How a potential on H polarizes the rest of hydrogen selenide

Hydrogen selenide, H₂Se, lies in the yz plane, with z pointing from Se along the bisector of its two equal bonds. It has Se–H = 1.48 Å and ∠HSeH = 91°. Ĥ is the Coulomb Hamiltonian of 8 electrons (28 more are frozen) in 6 orbitals: 8a₁² 4b₂² 9a₁² 4b₁² of Hartree–Fock (RHF) in cc-pVDZ, and the 2 virtual combinations closest to the STO-3G space. Its rounded integrals define a finite-basis problem, not the continuum one. Energies are in Eh, with totals counted from E(RHF) = −2400.971 Eh. The Fock levels are 8a₁ −0.925 (77% on Se), 4b₂ −0.547 (53% on H), 9a₁ −0.474 (76% on Se), 4b₁ −0.356 (100% on Se), 5b₂ 0.288 (52% on Se) and 10a₁ 0.380 (54% on H). Percentages are uncertified weights of orbitals on sets of like atoms and, below, of vectors in excitations i → a of the RHF determinant (only the largest are listed).

ψ is the lowest of 37 ¹A₁ states (in C₂v), with energy E₀. Let O_b be the number of valence electrons on atom b, in Löwdin-orthogonalized projections of the valence STO-3G functions. Adding −εO_a to Ĥ, where a is one of the H atoms, changes ⟨O_b⟩ by εR_b to first order. Bound R_b, first when b is one of the H atoms, 2 bonds away. Bounds are rounded outwards. Widths are taken from the printed bounds; other table entries, intermediate steps and diagnostics use unrounded values.

As an exception, the self-response's ratio to the uncoupled one comes from the printed numbers. Its range is rounded outwards.

R_b = 2⟨f|K⁻¹|g⟩, where K = Ĥ − E₀, and f and g are the parts of O_aψ and O_bψ orthogonal to ψ. An untimed diagonalization, then verified, supplies ψ and the gap in K ⪰ Δ for each symmetry in which f has a part:
symmetry | states | lowest state | Δ | f consists of | ‖f‖ | ‖g‖ | ⟨f, g⟩
¹A₁ | 36 | 50% 9a₁ → 10a₁ | 0.513 | 48% 4b₂ → 5b₂ and 25% 8a₁ → 10a₁ | 0.4337 | 0.4337 | 0.1881
¹B₂ | 28 | 82% 9a₁ → 5b₂ | 0.478 | 55% 4b₂ → 10a₁ and 23% 8a₁ → 5b₂ | 0.4492 | 0.4492 | −0.2018

For any x and y, with residuals r = f − Kx and s = g − Ky, J = ⟨f, y⟩ + ⟨x, s⟩ is off by ⟨r|K⁻¹|s⟩. As ‖2K⁻¹ − 1/Δ‖ ≤ 1/Δ, R_b lies in 2J + (⟨r, s⟩ ± ‖r‖‖s‖)/Δ, summed over symmetries (Barnsley–Robinson). With x = y = 0 this is (0.1881 ± 0.4337×0.4337)/0.513 + (−0.2018 ± 0.4492×0.4492)/0.478 ≈ [−0.85, 0.74]. Taking x = f/ω, with f's mean excitation energy ω = 0.741 and 0.693, and y likewise, gives −0.0747 + (0.008827 ± 0.09395×0.09395)/0.513 + (−0.005864 ± 0.07657×0.07657)/0.478 ≈ [−0.100, −0.040]. Later rows make J stationary in larger spaces: the span of O_cψ over all atoms c, or excitations of the determinant. Widths are relative to the uncertified R_b = −0.0695.
x and y | dimension | ms | 2J | centre shift | ± | R_b | relative width | R_a
x = y = 0 | 0 | 1 | 0 | −0.055 | 0.789 | [−0.85, 0.74] | 2290% | [0.00, 1.58]
x ∝ f, y ∝ g | 2 | 1 | −0.0747 | 0.0049 | 0.0295 | [−0.100, −0.040] | 86% | [1.090, 1.150]
span of all O_cψ | 2 | 2 | −0.0747 | 0.0049 | 0.0295 | [−0.100, −0.040] | 86% | [1.090, 1.150]
singles | 6 | 1 | −0.08 | 0.015 | 0.096 | [−0.17, 0.04] | 302% | [1.06, 1.27]
up to doubles | 30 | 1 | −0.08 | 0.018 | 0.079 | [−0.15, 0.02] | 245% | [1.08, 1.24]
up to triples | 52 | 1 | −0.06959 | 0.00017 | 0.00068 | [−0.0702, −0.0687] | 2.2% | [1.1228, 1.1243]

The 2 vectors made from the correlated ψ give an interval 2.8 times narrower than the 30 excitations of the determinant.

For all atoms, beside the uncertified sum over uncoupled RHF orbitals:
b | bonds from H | ⟨f, g⟩ | uncoupled | x ∝ f, y ∝ g | span of all O_cψ | up to triples | first of all the trial spaces to fix the sign
H | 0 | 0.3899 | 1.082 | [1.090, 1.150] | [1.090, 1.150] | [1.1228, 1.1243] | x ∝ f, y ∝ g
Se | 1 | −0.3762 | −1.082 | [−1.085, −1.015] | [−1.085, −1.015] | [−1.0550, −1.0532] | x ∝ f, y ∝ g
H | 2 | −0.0137 | 0.0004 | [−0.100, −0.040] | [−0.100, −0.040] | [−0.0702, −0.0687] | x ∝ f, y ∝ g

Alternation of the sign with the number of bonds provably fails at the H 2 bonds away. By the best bounds on R_a, the self-response is 1.03 to 1.04 times the uncoupled one.